Casimir bounds for Cu₆Ni as a pair of butterflies sharing a wing tip

Sites 1, 2, 3, 5, 6, 7 are Cu²⁺ (s = 1/2); site 4 is Ni²⁺ (s = 1). H = Σ J Sᵢ·Sⱼ over 10 bonds (model values, cm⁻¹):
J = 40 on 1–3, 2–3, 5–7, 6–7
J = 20 on 1–4, 2–4, 4–5, 4–6
J = −10 on 1–2, 5–6
Bound E₀, the lowest of its 192 energies, by splitting H into solvable pieces.

Bounds are rounded outwards (lower ones down, upper ones up). Gaps, the slack and its shares come from the printed numbers.

If H is a sum of pieces, E₀ is at least the sum of their lowest eigenvalues. S(A) sums the spins on the sites A, so S(A)² = Σ s(s+1) + 2Σ Sᵢ·Sⱼ. Two such spins of sizes a and b, coupled to c (written a ⊗ b → c), have S(A)·S(B) = [c(c+1) − a(a+1) − b(b+1)]/2. Images are under the 8 symmetries generated by (5 6), (1 2) and (1 5)(2 6)(3 7).

Minimizing each bond, E₀ ≥ −2×10×(1/2)×(1/2) − 4×40×(1/2)×(1/2 + 1) − 4×20×(1/2)×(1 + 1) = −205. That would need S₄·S(1,2,5,6) = −4×1 = −4, below its minimum −3.

A star is a site with some of its neighbours. A linear program shares the couplings among stars:
  20 S₄·S(1,2,5,6) ≥ −20×1×(2 + 1) = −60
  40 S₃·S(1,2) ≥ −40×(1/2)×(1 + 1) = −40; likewise S₇·S(5,6)
  −10 S₁·S₂ ≥ −10×(1/2)×(1/2) = −2.5; likewise S₅·S₆
So E₀ ≥ −60 − 2×40 − 2×2.5 = −145. Triangles such as S(1,2,3)² gain nothing. Bicliques such as S(1,2)·S(3,4) gain nothing.

Any state's mean energy bounds E₀ from above. A collinear state with 3, 4, 7 down satisfies every bond and gives −8×10 − 2×2.5 = −85. In a coupled state Sᵢ acts as gᵢS(A) (projection theorem), with g = 1 at first. Joining A to B adds the energy K times the product S(A)·S(B), where K = Σ J gᵢgⱼ over the bonds between them:
  Align S(1,2) to 1: g = 1/2, inner bonds −10×0.25 = −2.5.
  Align S(5,6) to 1: g = 1/2, inner bonds −10×0.25 = −2.5.
  S(5,6) with S₇, 1 ⊗ 1/2 → 1/2: product (0.75 − 2 − 0.75)/2 = −1, K = 2×40×(1/2) = 40, energy −40; g scales by (2 − 1)/0.75 = 4/3 and −1/3.
  S₄ with S(5,6,7), 1 ⊗ 1/2 → 1/2: product (0.75 − 2 − 0.75)/2 = −1, K = 2×20×(2/3) = 80/3, energy −80/3; g scales by (2 − 1)/0.75 = 4/3 and −1/3.
  S(1,2) with S₃, 1 ⊗ 1/2 → 1/2: product (0.75 − 2 − 0.75)/2 = −1, K = 2×40×(1/2) = 40, energy −40; g scales by (2 − 1)/0.75 = 4/3 and −1/3.
  S(1,2,3) with S(4,5,6,7), 1/2 ⊗ 1/2 → 0: product (0 − 0.75 − 0.75)/2 = −0.75, K = 2×20×(2/3)×(4/3) = 320/9, energy −80/3.
So E₀ ≤ −2×2.5 − 2×40 − 2×80/3 = −415/3, with S = 0.

method | certified E₀ | relative gap to −140.2600
10 bonds | ≥ −205.00 | 46%
+ 29 stars | ≥ −145.00 | 3.4%
+ 4 triangles | ≥ −145.00 | 3.4%
+ 2 bicliques | ≥ −145.00 | 3.4%
+ mixtures of S(A)², S(B)², S(A)·S(B) (<0.1 s) | ≥ −145.00 | 3.4%
SDP, ⟨O†O⟩ ≥ 0 for O linear in the spins (7 moments, <0.1 s) | ≥ −232.98 | 66%
SDP, O quadratic (35 moments, <0.1 s) | ≥ −140.2629 | 0.0021%
collinear | ≤ −85.00 | 39%
coupled | ≤ −138.33 | 1.4%
diagonalization (blocks ≤ 19, <0.1 s) | −140.2601 to −140.2600 | 0

Uncertified ⟨Sᵢ·Sⱼ⟩, averaged over images, in the ground state (coupled state in brackets): 0.250 (0.250) on 1–2, −0.492 (−0.500) on 1–3, −0.707 (−0.667) on 1–4. The last split's slack, −140.26 + 145 = 4.74, divides among its pieces by how far their means in that state (from unrounded correlations) exceed their minima:
piece | mean | minimum | share with images
20 S₄·S(1,2,5,6) | −56.54 | −60 | 73%
40 S₃·S(1,2) | −39.36 | −40 | 27%
−10 S₁·S₂ | −2.5 | −2.5 | 0%

Diagonalization finds S = 0 for the ground state. It puts other total spins, led by 1, above −117.96, so at least 22.3 cm⁻¹ higher.